Sums of squares for a spin-½ chain with XXX, XZZ, ZZX, X and Z terms

Each site n ∈ ℤ has a spin ½, with Pauli matrices Xₙ, Yₙ, Zₙ, and

H = Σₙ [XₙXₙ₊₁Xₙ₊₂ + XₙZₙ₊₁Zₙ₊₂ + ZₙZₙ₊₁Xₙ₊₂ + 0.5 Xₙ + 1.5 Zₙ].

Bound the ground-state energy per site, e, by writing H as a constant plus squares.

Bounds are rounded outwards (lower ones down, upper ones up), but values after ≈ are rounded to the nearest. Gaps come from the printed numbers.

Term by term, e ≥ −5. Anticommuting terms do better, with a term shared among its translates where that helps: (X₁X₂X₃ + X₂Z₃Z₄ + 1.5Z₂)² = 4.25 and (0.5Z₁Z₂X₃ + 0.5Z₂Z₃X₄ + 0.5X₂)² = 0.75, so e ≥ −√4.25 − √0.75 ≥ −2.928.

A square A†A has a nonnegative mean, and a Pauli string's lies in [−1, 1]. Write ≃ for equality once summed over translates.
A = 9 + 6Z₃ + 5Z₁Z₂X₃ + 4X₂X₃X₄ has A†A = 158 + 108Z₃ + 90Z₁Z₂X₃ + 72X₂X₃X₄ ≃ 158 + 108Z₁ + 72X₁X₂X₃ + 90Z₁Z₂X₃.
B = 6 + 4X₃ + 3X₁Z₂Z₃ + 3X₂Z₃Z₄ has B†B = 70 + 48X₃ + 36X₁Z₂Z₃ + 36X₂Z₃Z₄ ≃ 70 + 48X₁ + 72X₁Z₂Z₃.
C = 9 + 6Z₂ + 4X₁X₂X₃ + 5X₂Z₃Z₄ has C†C = 158 + 108Z₂ + 72X₁X₂X₃ + 90X₂Z₃Z₄ ≃ 158 + 108Z₁ + 72X₁X₂X₃ + 90X₁Z₂Z₃.
The summand of H is then ≃ (1/90) A†A + (1/96) B†B + (1/360) C†C − 421/144, so e ≥ −421/144 ≈ −2.9236.

Matrix-product states of bond dimension χ give e ≤ −2.585 (χ = 2), −2.6315 (χ = 4) and −2.6323 (χ = 8 to 32). From its unrounded means, the best has ⟨A†A⟩ = 14.63, ⟨B†B⟩ = 8.45 and ⟨C†C⟩ = 14.6. With their weights these contribute 0.163 + 0.088 + 0.041 = 0.292, which up to rounding is its excess over −421/144. The best product state found has −2.4905, which puts the correlation energy at about 0.1418. Gaps to −2.6323 below are fractions of that.

A semidefinite program finds the best squares built from all strings, of limited length, in a window of sites, with leftover terms of H bounded by their size:

most factors | most sites spanned | window | strings | e ≥ | gap | time
1 | 1 | 4 | 13 | −4.582 | 14× | 0.01 s
1 | 1 | 12 | 37 | −4.582 | 14× | 0.02 s
2 | 2 | 4 | 40 | −2.748 | 82% | 0.02 s
2 | 2 | 10 | 112 | −2.683 | 36% | 0.3 s
2 | 3 | 6 | 100 | −2.649 | 12% | 0.1 s
3 | 3 | 4 | 112 | −2.680 | 34% | 0.1 s
3 | 3 | 6 | 208 | −2.645 | 9.0% | 1 s
2 | 3 | 10 | 184 | −2.6411 | 6.2% | 2 s

So −2.6411 ≤ e ≤ −2.6323. The lower bound comes from the row (2, 3, 10), by a separate certificate that is not printed. The row (2, 3, 6) falls from −2.649 to −2.654 when the squares may not use Xₙ anywhere, −2.653 without Zₙ, −2.652 without ZₙZₙ₊₁, −2.652 without ZₙXₙ₊₁, −2.652 without XₙZₙ₊₁, −2.652 without YₙZₙ₊₁, −2.652 without ZₙYₙ₊₁ and −2.651 without XₙXₙ₊₁. Other strings, which it uses no more than these, were not tested.

uncertified mean | best row's optimum | trial state
XₙXₙ₊₁Xₙ₊₂ | −0.438 | −0.428
XₙZₙ₊₁Zₙ₊₂ | −0.442 | −0.430
ZₙZₙ₊₁Xₙ₊₂ | −0.442 | −0.430
Xₙ | −0.621 | −0.637
Zₙ | −0.673 | −0.683